Certifying the spin gap of a C₁₁H₁₁ radical with one square in the Hubbard model

The molecule is C₁₁H₁₁, with the SMILES [CH2]C(=C)C1=C(C=C)C(C=C)=C1. Its 11 carbons, numbered in that order, have one π orbital each, and the 11 bonds are 1–2–3, 4–5–6–7, 8–9–10, 2–4, 4–11, 5–8 and 8–11. The Hamiltonian is H = −t Σ hᵢⱼ + U Σ nᵢ↑nᵢ↓, where hᵢⱼ = Σσ (c†ᵢσ cⱼσ + h.c.) hops along a bond. Here t = 1 and U = 1.5, so energies are in units of t.

For 11 π electrons in this finite lattice model, E(S) is the lowest energy with total spin S. Which spin lies lowest, and by how much?

Bounds are rounded outwards (lower ones down, upper ones up). Gaps and percentages come from the rounded numbers.

The Hückel levels are ±2.425, ±1.626, ±1.290, ±0.901 and 0 (three times), so 11 free electrons leave an open shell, with three in the three orbitals at 0. That level is spanned by |1⟩ − |3⟩, |1⟩ − |4⟩ + |8⟩ − |10⟩ and |5⟩ − |7⟩ − |11⟩. Atoms 1, 3, 4, 6, 8 and 10 form one sublattice, against five in the other, so Lieb's theorem gives S = 1/2, but not the size of the gap. The table has the first four of the six possible spins.

S | multiplets | free electrons | E(S) ≤ (Lanczos vector)
1/2 | 104,544 | −12.48 | −9.3003
3/2 | 81,675 | −12.48 | −9.2536
5/2 | 24,200 | −10.68 | −7.9331
7/2 | 2,904 | −8.10 | −6.0950

The trial states suggest Δ = E(3/2) − E(1/2) ≈ 0.0467, but a positive lower bound on Δ needs a lower bound on E(3/2) above −9.3003. We minimize ⟨H⟩ over moments for which ⟨A†B⟩ is a positive semidefinite matrix, and verify the dual solution in interval arithmetic. The sector enters as ⟨A†Z⟩ = 0 for Z = Σnᵢ − 11 and the total Sᶻ − S and S⁺, which annihilate a multiplet's top state. Moments are averaged over particle–hole conjugation and the symmetry (1↔3). Rung 0 draws A and B from 1, cᵢσ, nᵢ, nᵢ↑nᵢ↓, cᵢ↑cᵢ↓ and the spins Sᵢ, and each later rung adds a family, all together with adjoints, spin-rotated images and i ↔ j.

rung | added | moments | seconds | E(1/2) ≥ | E(3/2) ≥ | Δ ≥ | Δ ≤
0 | – | 387 and 387 | 0.5 | −12.4837 | −12.4837 | −3.1834 | 3.2301
1 | nᵢ↓cᵢ↑ on the 11 atoms | 524 and 524 | 0.8 | −9.8478 | −9.4758 | −0.1755 | 0.5942
2 | Sᶻᵢcⱼ↑ + S⁻ᵢcⱼ↓ on the 11 bonds | 1045 and 1045 | 3.2 | −9.4996 | −9.3535 | −0.0532 | 0.2460
3 | Sᶻᵢcₖ↑ + S⁻ᵢcₖ↓ on the 13 pairs i, k two bonds apart | 2057 and 2057 | 16 | −9.4241 | −9.3192 | −0.0189 | 0.1705
4 | c†ᵢσ cⱼσ′ and cᵢσ cⱼσ′ on the 11 bonds | 2652 and 2652 | 28 | −9.4217 | −9.3159 | −0.0156 | 0.1681
5 | c†ⱼ↓cᵢ↑cᵢ↓ on the 11 bonds | 3682 and 3682 | 59 | −9.4078 | −9.3001 | 0.0002 | 0.1542

Rung 5 is the first to prove Δ > 0, and the last bracket is 330% as wide as the expected gap. For the other spins, rung 1 without the condition on S⁺ gives E(S) ≥ −8.2123 for all S ≥ 5/2. So the ground state is a doublet, and these bounds put every other spin at least 0.0002 higher. The differences of each rung's two lower bounds, 0.3720, 0.1461, 0.1049, 0.1058 and 0.1077 from rung 1 on, are only estimates. At rung 3, a rotation-invariant mixture with only ⟨S²⟩ ≥ 15/4 has 1004 moments and gives E(3/2) ≥ −9.4308, a loss of 0.1116. Keeping Sᶻ = 3/2 but dropping the condition on S⁺ gives −9.3196, a loss of 0.0004.

Some uncertified moments at rung 5, beside the symmetry-averaged trial states', are:

moment | S = 1/2, optimum | S = 1/2, trial | S = 3/2, optimum | S = 3/2, trial
⟨Sᶻ₁⟩ | 0.212 | 0.243 | 0.319 | 0.319
⟨Sᶻ₂⟩ | −0.037 | −0.046 | −0.055 | −0.061
⟨Sᶻ₄⟩ | 0.059 | 0.098 | 0.149 | 0.154
⟨Sᶻ₅⟩ | −0.014 | −0.067 | 0.174 | 0.180
⟨Sᶻ₆⟩ | 0.004 | 0.018 | −0.040 | −0.046
⟨Sᶻ₇⟩ | −0.010 | −0.064 | 0.195 | 0.196
⟨Sᶻ₈⟩ | 0.053 | 0.091 | 0.143 | 0.150
⟨Sᶻ₉⟩ | −0.014 | −0.026 | −0.034 | −0.041
⟨h₁₂⟩ | 1.188 | 1.198 | 1.185 | 1.195
⟨h₂₄⟩ | 0.882 | 0.861 | 0.881 | 0.864
⟨h₄₅⟩ | 0.841 | 0.818 | 0.813 | 0.811
⟨h₄,₁₁⟩ | 1.002 | 1.021 | 1.032 | 1.046
⟨h₅₆⟩ | 1.082 | 1.058 | 1.089 | 1.080
⟨h₅₈⟩ | 0.816 | 0.788 | 0.783 | 0.780
⟨h₆₇⟩ | 1.502 | 1.528 | 1.490 | 1.506
⟨h₈₉⟩ | 1.019 | 1.005 | 1.025 | 1.011
electrons per orbital at −1.290 | 1.953 | 1.954 | 1.953 | 1.954
electrons per orbital at −0.901 | 1.934 | 1.925 | 1.918 | 1.936
electrons per orbital at 0.000 | 1.000 | 1.000 | 1.000 | 1.000
electrons per orbital at 0.901 | 0.066 | 0.075 | 0.082 | 0.064
electrons per orbital at 1.290 | 0.047 | 0.046 | 0.047 | 0.046

For other values of U the first rungs give these lower bounds on Δ.

U | E(1/2) ≤ | E(3/2) ≤ | difference | rung 1 | rung 2 | rung 3
1 | −10.255 | −10.232 | 0.023 | −0.088 | −0.029 | −0.011
2 | −8.448 | −8.373 | 0.075 | −0.272 | −0.076 | −0.027
4 | −5.932 | −5.755 | 0.177 | −0.563 | −0.126 | −0.027
8 | −3.492 | −3.292 | 0.200 | −0.610 | −0.133 | 0.019
16 | −1.847 | −1.718 | 0.129 | −0.413 | −0.090 | 0.037